Classical Heisenberg spins on the oblique lattice, with J₁, J₂, J₃, J₄ and J₅

The infinite oblique lattice consists of the integer points (x, y), with metric R² = 3x² + 2xy + 4y². Each site has a classical unit vector S in three dimensions, and H = Σ J Sᵢ·Sⱼ, counting each pair once, with couplings labelled by symmetry class.

class | R² | example | pairs per site
1 | 3 | (0,0) to (1,0) | 1
2 | 4 | (0,0) to (0,1) | 1
3 | 5 | (1,0) to (0,1) | 1
4 | 9 | (0,0) to (1,1) | 1
5 | 12 | (2,0) to (0,1), no site at its midpoint | 1

Bound the ground-state energy per site, E₀, for (J₁, J₂, J₃, J₄, J₅) = (−5, 3, 1, −2, 1), (−4, −1, 1, 1, 2), (20, 4, −11, 7, 2) and (3, 3, 2, 2, 1).

Decimal bounds are rounded outwards (lower ones down, upper ones up). The field that saturates the spins is rounded up, and gaps come from the printed bounds.

The Luttinger–Tisza method relaxes |S| = 1 on every site to ⟨|S|²⟩ = 1 on average. The energy is then a quadratic form in Fourier modes, so E₀ ≥ min λ(k), where λ is Λ = ½ Σ J e^(ik·r), summed over the separations r. Here k·r = ux + vy.
Λ = J₁ cos u + J₂ cos v + J₃ cos(u−v) + J₄ cos(u+v) + J₅ cos(2u−v)

Symmetric points of the zone give:
k₁ = (0°, 0°): J₁ + J₂ + J₃ + J₄ + J₅
k₂ = (180°, 0°): J₂ + J₅ − J₁ − J₃ − J₄
k₃ = (0°, 180°): J₁ − J₂ − J₃ − J₄ − J₅
k₄ = (180°, 180°): J₃ + J₄ − J₁ − J₂ − J₅

For (−5, 3, 1, −2, 1), in terms of each class's mean C = ⟨Sᵢ·Sⱼ⟩, the energy per site is E = −5C₁ + 3C₂ + C₃ − 2C₄ + C₅ ≥ −12. A squared sum of the spins a, b, c, … of a cluster is never negative, and averaging it over the cluster's symmetry images constrains these means. Brackets give the classes of its pairs. Elaborate squares can do better than simple ones, but are listed only where they match the best bound from λ.
On the parallelogram a (0,0), b (1,0), c (0,1), d (1,1) [ab, cd in class 1; ac, bd in 2; bc in 3; ad in 4], ⟨|a − b + c − d|²⟩ = 4 − 4C₁ + 4C₂ − 2C₃ − 2C₄, so L₁ = 2 − 2C₁ + 2C₂ − C₃ − C₄ ≥ 0.
On the parallelogram a (0,0), b (1,0), c (−1,1), d (0,1) [ab, cd in 1; ad in 2; ac, bd in 3; bc in 5], ⟨|a − b + c − d|²⟩ = 4 − 4C₁ − 2C₂ + 4C₃ − 2C₅, so L₂ = 2 − 2C₁ − C₂ + 2C₃ − C₅ ≥ 0.
On (0,0), (1,0), (0,1) [ab in 1; ac in 2; bc in 3], ⟨|2b + c − a|²⟩ = 6 − 4C₁ − 2C₂ + 4C₃, so L₃ = 3 − 2C₁ − C₂ + 2C₃ ≥ 0.
On (0,0), (1,0), (1,1) [ab in 1; bc in 2; ac in 4], L₄ = ⟨|b + c − a|²⟩ = 3 − 2C₁ + 2C₂ − 2C₄ ≥ 0.
On (1,0), (2,0), (0,1) [ab in 1; ac in 3; bc in 5], ⟨|a + b + 2c|²⟩ = 6 + 2C₁ + 4C₃ + 4C₅, so L₅ = 3 + C₁ + 2C₃ + 2C₅ ≥ 0. So E + 113/14 = (13/7)L₁ + (1/7)L₂ + (5/7)L₃ + (1/14)L₄ + (4/7)L₅ ≥ 0.
In floating point, λ = −2, 10, −8, 0 at the symmetric points. The least found is −8.0024, at k = (−9.7°, 164.1°). A grid of N steps along each reciprocal period misses at most B(2π/N)²/8, where B sums bounds on Λ's second derivatives in those phases. With B = 19, the grids N = 8, 64, 8192 (refined only where needed, in interval arithmetic) have the least λ = −8, −8.0013, −8.00237, and so prove E₀ ≥ −9.5, −8.025, −8.0024.
Coplanar spins at azimuth k·r on the site at r, with k = (−9.7°, 164.1°), all at polar angle 90° (as whenever none is given), have C = (0.9857, −0.9617, −0.9942, −0.9018, −0.9981) and E ≤ −8.0023. So −8.0024 ≤ E₀ ≤ −8.0023. Relative to the size of the upper bound, the gaps were 50% (bonds), 0.86% (squares) and 0.0012% (Luttinger–Tisza, all from the grid and rounding). The lower bound used only ⟨|S|²⟩ = 1, so it holds for every mode. The uniform mode has eigenvalue −2, so at magnetization M, E ≥ −8.0024 + 6.0024M², and a field h ≥ 12.01, which adds −hM, saturates the spins.

For (−4, −1, 1, 1, 2), E = −4C₁ − C₂ + C₃ + C₄ + 2C₅ ≥ −9.
On the sites of L₅, ⟨|2b + c − a|²⟩ = 6 − 4C₁ − 2C₃ + 4C₅, so L₆ = 3 − 2C₁ − C₃ + 2C₅ ≥ 0. So E + 7 = L₃ + L₆ + (1 + C₄) ≥ 0.
Here λ = −1, 3, −7, 5 at the symmetric points. The least found is −7, at k₃.
Collinear spins with k = (0°, 180°) have C = (1, −1, −1, −1, −1) and E = −7. So E₀ = −7. The gaps were 29% (bonds) and 0 (squares).

For (20, 4, −11, 7, 2), E = 20C₁ + 4C₂ − 11C₃ + 7C₄ + 2C₅ ≥ −44.
On the sites of L₂, ⟨|a + b − c − d|²⟩ = 4 + 4C₁ − 2C₂ − 4C₃ − 2C₅, so L₇ = 2 + 2C₁ − C₂ − 2C₃ − C₅ ≥ 0.
On the sites of L₄, L₈ = ⟨|a + b + c|²⟩ = 3 + 2C₁ + 2C₂ + 2C₄ ≥ 0.
On the sites of L₅, ⟨|b + 2c − a|²⟩ = 6 − 2C₁ − 4C₃ + 4C₅, so L₉ = 3 − C₁ − 2C₃ + 2C₅ ≥ 0.
On the sites of L₃, ⟨|a + 2b − c|²⟩ = 6 + 4C₁ − 2C₂ − 4C₃, so L₁₀ = 3 + 2C₁ − C₂ − 2C₃ ≥ 0.
On the sites of L₁, ⟨|a + b + c + d|²⟩ = 4 + 4C₁ + 4C₂ + 2C₃ + 2C₄, so L₁₁ = 2 + 2C₁ + 2C₂ + C₃ + C₄ ≥ 0. So E + 225/7 = (2/7)L₇ + (15/7)L₈ + (8/7)L₉ + (38/7)L₁₀ + (19/7)L₁₁ ≥ 0.
Here λ = 22, −10, 18, −30 at the symmetric points. The least found is −30.9937, at k = (148.7°, 126.8°). With B = 70, the grids N = 8, 64, 8192 have the least λ = −30, −30.9759, −30.9937, and so prove E₀ ≥ −35.4, −31.061, −30.9938.
Coplanar spins with k = (148.7°, 126.8°) have C = (−0.854459, −0.599024, 0.927836, 0.095846, −0.986572) and E ≤ −30.9936. So −30.9938 ≤ E₀ ≤ −30.9936. The gaps were 42% (bonds), 3.7% (squares) and 0.00065% (Luttinger–Tisza, all from the grid and rounding).

For (3, 3, 2, 2, 1), E = 3C₁ + 3C₂ + 2C₃ + 2C₄ + C₅ ≥ −11. Better, E + 5 = (3/2)L₁₁ + (1/2)(1 + C₃) + (1/2)(1 + C₄) + (1 + C₅) ≥ 0.
Here λ = 11, −3, −5, −3 at the symmetric points. The least found is −5, at k₃.
Collinear spins with k = (0°, 180°) have C = (1, −1, −1, −1, −1) and E = −5. So E₀ = −5. The gaps were 120% (bonds) and 0 (squares).